Four electrons on a ring with two barriers

Four electrons (ħ = m = 1) move in the continuum on a ring of circumference 16, with −8 ≤ x ≤ 8, in the potential v(x) = 0.2χ[−4.5, −3.5] + 0.2χ[3.75, 4.25], where χ is 1 on its interval and 0 elsewhere. They have the softened Coulomb repulsion w(r) = 1/√(r² + 1) along the chord r = (16/π)|sin(πΔx/16)|. E is the lowest singlet without flux. What does a flux Φ of half a quantum do?

Bounds, including those on w and one-electron levels, are rounded outwards (lower ones down, upper ones up). Gaps come from the printed numbers.

The lowest one-electron levels are:
Φ | orbital | free wavenumber | energy to first order in v | certified at least
0 | 1 | 0 | 0 + 0.019 | 0.015
0 | 2, 3 | ±(1/8)π | 0.077 + 0.019 ± 0.018 | 0.077, 0.111
0 | 4, 5 | ±(1/4)π | 0.308 + 0.019 ± 0.017 | 0.309, 0.344
½ | 1, 2 | ±(1/16)π | 0.019 + 0.019 ± 0.006 | 0.030, 0.038
½ | 3, 4 | ±(3/16)π | 0.173 + 0.019 ± 0.006 | 0.186, 0.197
Dropping w gives E ≥ 2 × 0.015 + 2 × 0.077 = 0.184, and w ≥ w(16/π) ≥ 0.192 for each of six pairs raises that to 1.336.

A preliminary trial state gives E ≤ 2.03. Bazley's inequality w ≥ P[P(w + c)⁻¹P]⁻¹P − c holds for any projection P and shift c > 0. If P keeps the orbital products with energy under the cutoff 2.03 + 6c, all others stay at or above 2.03, and a finite matrix gives the bound. Projected singly, the pairs in the orbitals (1,1,2,2), even or odd under exchange, would trade means for harmonic means:
pair | number | ⟨w⟩ | 1/⟨1/(w + 0.05)⟩ − 0.05
(1,1) even | 1 | 0.378 | 0.298
(1,2) odd | 3 | 0.381 − 0.149 ≈ 0.232 | 0.222
(1,2) even | 1 | 0.381 + 0.149 ≈ 0.530 | 0.432
(2,2) even | 1 | 0.410 | 0.306
First order is about 0.184 + 0.378 + 3 × 0.232 + 0.530 + 0.410 ≈ 2.198. The cutoff 2.33 keeps 342 singlets and gives 2.014. The best trial state's main configurations in the first eight orbitals have these uncertified weights.
orbitals | energy | in that matrix's lowest state | in the best trial state
(1,1,2,2) | 2 × 0.015 + 2 × 0.077 = 0.184 | 0.6614 | 0.6590
(2,2,3,3) | 2 × 0.077 + 2 × 0.111 = 0.376 | 0.1111 | 0.1056
(1,2,3,4) | 0.015 + 0.077 + 0.111 + 0.309 = 0.512 | 0.0939 | 0.0955
(1,1,4,4) | 2 × 0.015 + 2 × 0.309 = 0.648 | 0.0214 | 0.0211
(1,2,2,5) | 0.015 + 2 × 0.077 + 0.344 = 0.513 | 0.0203 | 0.0199
(1,1,3,3) | 2 × 0.015 + 2 × 0.111 = 0.252 | 0.0119 | 0.0152
(3,3,4,4) | 2 × 0.111 + 2 × 0.309 = 0.840 | 0.0133 | 0.0140
all others | – | 0.0667 | 0.0697

Rayleigh–Ritz gives upper bounds, and gaps are relative to w's effect, 1.83.
c | cutoff | states | lower | upper | gap | time
0.05 | 2.33 | 342 | 2.0149 | 2.0174 | 0.14% | 0.10 s
0.3 | 3.83 | 947 | 2.01638 | 2.01692 | 0.030% | 0.48 s
At the fixed cutoff 2.33, c = 0.0025 gives 2.0146, c = 0.025 gives 2.0148, c = 0.05 gives 2.0149 and c = 0.055 gives only the omitted states' 2.33 − 6 × 0.055 = 2. Altogether 2.01638 ≤ E ≤ 2.01692.

The same method encloses the other states.
state | bound without w | main orbitals and weight | lower | upper | minus E
lowest triplet at Φ = 0 | 0.218 | (1,1,2,3), 79% | 1.99852 | 1.99908 | [−0.01840, −0.01730]
lowest quintet at Φ = 0 | 0.512 | (1,2,3,4), 98% | 2.139971 | 2.140008 | [0.123051, 0.123628]
lowest singlet at Φ = ½ | 0.136 | (1,1,2,2), 77% | 1.96305 | 1.96353 | [−0.05387, −0.05285]
lowest triplet at Φ = ½ | 0.284 | (1,2,2,3), 41% | 2.04748 | 2.04815 | [0.03056, 0.03177]
lowest quintet at Φ = ½ | 0.451 | (1,2,3,4), 98% | 2.083846 | 2.083885 | [0.066926, 0.067505]
The flux lowers the ground state by between 0.03499 and 0.03603. The ground state is a triplet at Φ = 0 and a singlet at Φ = ½.

Other repulsions give:
w | ground state at Φ = 0 | at Φ = ½ | shift
0.1/√(r² + 1) | singlet [0.38455, 0.38476] | singlet [0.33357, 0.33375] | [−0.05119, −0.05080]
0.25/√(r² + 1) | singlet [0.67372, 0.67445] | singlet [0.61977, 0.62041] | [−0.05468, −0.05331]
0.5/√(r² + 1) | triplet [1.13468, 1.13547] | singlet [1.08154, 1.08231] | [−0.05393, −0.05237]
1.5/√(r² + 1) | triplet [2.8310, 2.8322] | singlet [2.80728, 2.80792] | [−0.02492, −0.02308]